Deep tunnelling of CD₃ in 2-methoxythiophene

The CD₃ group of 2-methoxythiophene (SMILES COc1cccs1), with the dihedral S–C–O–C near 175°, turns about its C–O bond. In cm⁻¹, on 2π-periodic functions,

H = −2.72 d²/dφ² + V, V = 1193(1 − cos 3φ)/2 − 185(1 − cos 6φ)/2.

V was fitted to MP2/def2-TZVP energies along a relaxed scan, and F = 2.72 comes from the reduced moment of inertia; the rounded numbers define H.

The ground state, of energy E₀, has period 2π/3. The lowest level whose state gains a phase exp(2πi/3) over that angle lies higher by δ. Bound δ without subtracting two energies. All claims are about this model, not about experiment.

Bounds on E₀, δ and the integrals M and R are rounded outwards (lower ones down, upper ones up), but the tabulated q± and ψ± to the nearest. Ratios, percentages and bounds on δ come from the printed numbers.

Put θ = 3φ, let ψ be the ground state, and write M = ∫ψ² dθ and R = ∫ψ⁻² dθ over one period. Write the other state as fψ, with f(θ + 2π) = exp(2πi/3)f(θ). Then δ = min 24.48∫ψ²|f′|²/∫ψ²|f|². Over any period f changes by √3|f|, so by Cauchy–Schwarz 3|f|² ≤ R∫ψ²|f′|², and δ ≥ 73.44/(MR). Since 4·185 < 1193, V rises all the way from θ = 0 to π, and ψ falls. Now try f = 1 + (exp(2πi/3) − 1)t, with t(θ) = R⁻¹∫₀^θ ψ⁻². It has |f|² = 1 − 3t(1 − t), and ψ²t ≤ θ/R up to π, so ∫ψ²|f|² ≥ M − 3π²/R and δ ≤ 73.44/(MR − 3π²).

A rough E₀ is enough. With c = cos θ, exp(2.2c) has local energy 293.0168 − 542.644c + 303.4832c² ≥ 50.4, which is Barta's lower bound. The state cos^10(θ/2) has ⟨c⟩ = 10/11 and energy 24.48·10²/76 + 1193/22 − 185·21/(11·12) ≈ 32.21 + 54.23 − 29.43. So 50.4 ≤ E₀ ≤ 57.1.

Start at the barrier top with ψ = 1, ψ′ = 0, and follow ψ″ = qψ, q = (V − E₀)/24.48, into the well. By Sturm's comparison a larger q makes ψ larger. On 6 steps of 30°, use q₊ = (max V − 50.4)/24.48 or q₋ = (min V − 57.1)/24.48, with values of ψ± at each step's end:

θ | V | q₋ | q₊ | ψ₋ | ψ₊
180° to 150° | 1193.0 to 1066.8 | 41.25 | 46.67 | 14.5 | 17.9
150° to 120° | 1066.8 to 756.0 | 28.55 | 41.52 | 261 | 538
120° to 90° | 756.0 to 411.5 | 14.48 | 28.82 | 2290 | 9840
90° to 60° | 411.5 to 159.5 | 4.183 | 14.75 | 9260 | 87900
60° to 30° | 159.5 to 33.7 | −0.9573 | 4.457 | 18300 | 363000
30° to 0° | 33.7 to 0.0 | −2.333 | −0.6836 | held | 745000

The first entries are cosh(6.422π/6) and cosh(6.832π/6). ψ₋ is held constant from the step on which it would turn down, since the true ψ keeps rising. Integrating exactly, M ≤ 2∫ψ₊² ≤ 3.98×10¹¹ and R ≤ 2∫ψ₋⁻² ≤ 0.312, which already proves δ ≥ 5.91×10⁻¹⁰ cm⁻¹. The table refines the steps, and its starred rows use 56.822 ≤ E₀ ≤ 56.824, from 11 plane waves and a Schur complement.

steps | M | R | δ | upper/lower | time
6 | [5.97×10⁸, 3.98×10¹¹] | [0.292, 0.312] | [5.91×10⁻¹⁰, 4.22×10⁻⁷] | 710 | <1 ms
20 | [6.32×10⁹, 5.03×10¹⁰] | [0.2930, 0.2959] | [4.93×10⁻⁹, 3.97×10⁻⁸] | 8.1 | 2 ms
100 | [1.35×10¹⁰, 2.41×10¹⁰] | [0.2932, 0.2945] | [1.03×10⁻⁸, 1.86×10⁻⁸] | 1.81 | 8 ms
500 | [1.56×10¹⁰, 2.08×10¹⁰] | [0.29338, 0.29432] | [1.19×10⁻⁸, 1.61×10⁻⁸] | 1.35 | 40 ms
2500 | [1.61×10¹⁰, 2.02×10¹⁰] | [0.29341, 0.29430] | [1.23×10⁻⁸, 1.56×10⁻⁸] | 1.27 | 200 ms
2500* | [1.630×10¹⁰, 1.655×10¹⁰] | [0.294246, 0.294259] | [1.508×10⁻⁸, 1.532×10⁻⁸] | 1.016 | 200 ms
20000* | [1.6408×10¹⁰, 1.6440×10¹⁰] | [0.2942511, 0.2942529] | [1.5181×10⁻⁸, 1.5212×10⁻⁸] | 1.0020 | 1.5 s

At 2500 steps the rough E₀ accounts for 93% of ln(upper/lower). In the end E₀ is known to 0.002 cm⁻¹ and δ to 3.1×10⁻¹¹, or 0.20% of itself; subtraction would need both levels to 13 digits (uncertified, it gives 1.5196×10⁻⁸). Half a tunnelling period of the CD₃ group in 2-methoxythiophene is about 0.0011 s. Mathieu's deep-well formula 146.88·√(2/π)·s^(3/4)·exp(−4√s), with s = 1193/24.48 ≈ 48.7337 and the term −185(1 − cos 6φ)/2 ignored, gives 1.61×10⁻⁹, or 0.106 times the lower bound.

Gaps and ratios use the printed bounds unless stated. Intermediate decimals and uncertified values are each rounded from full precision. The final bounds are the row with 20000 steps, and the worked staircase is the first row.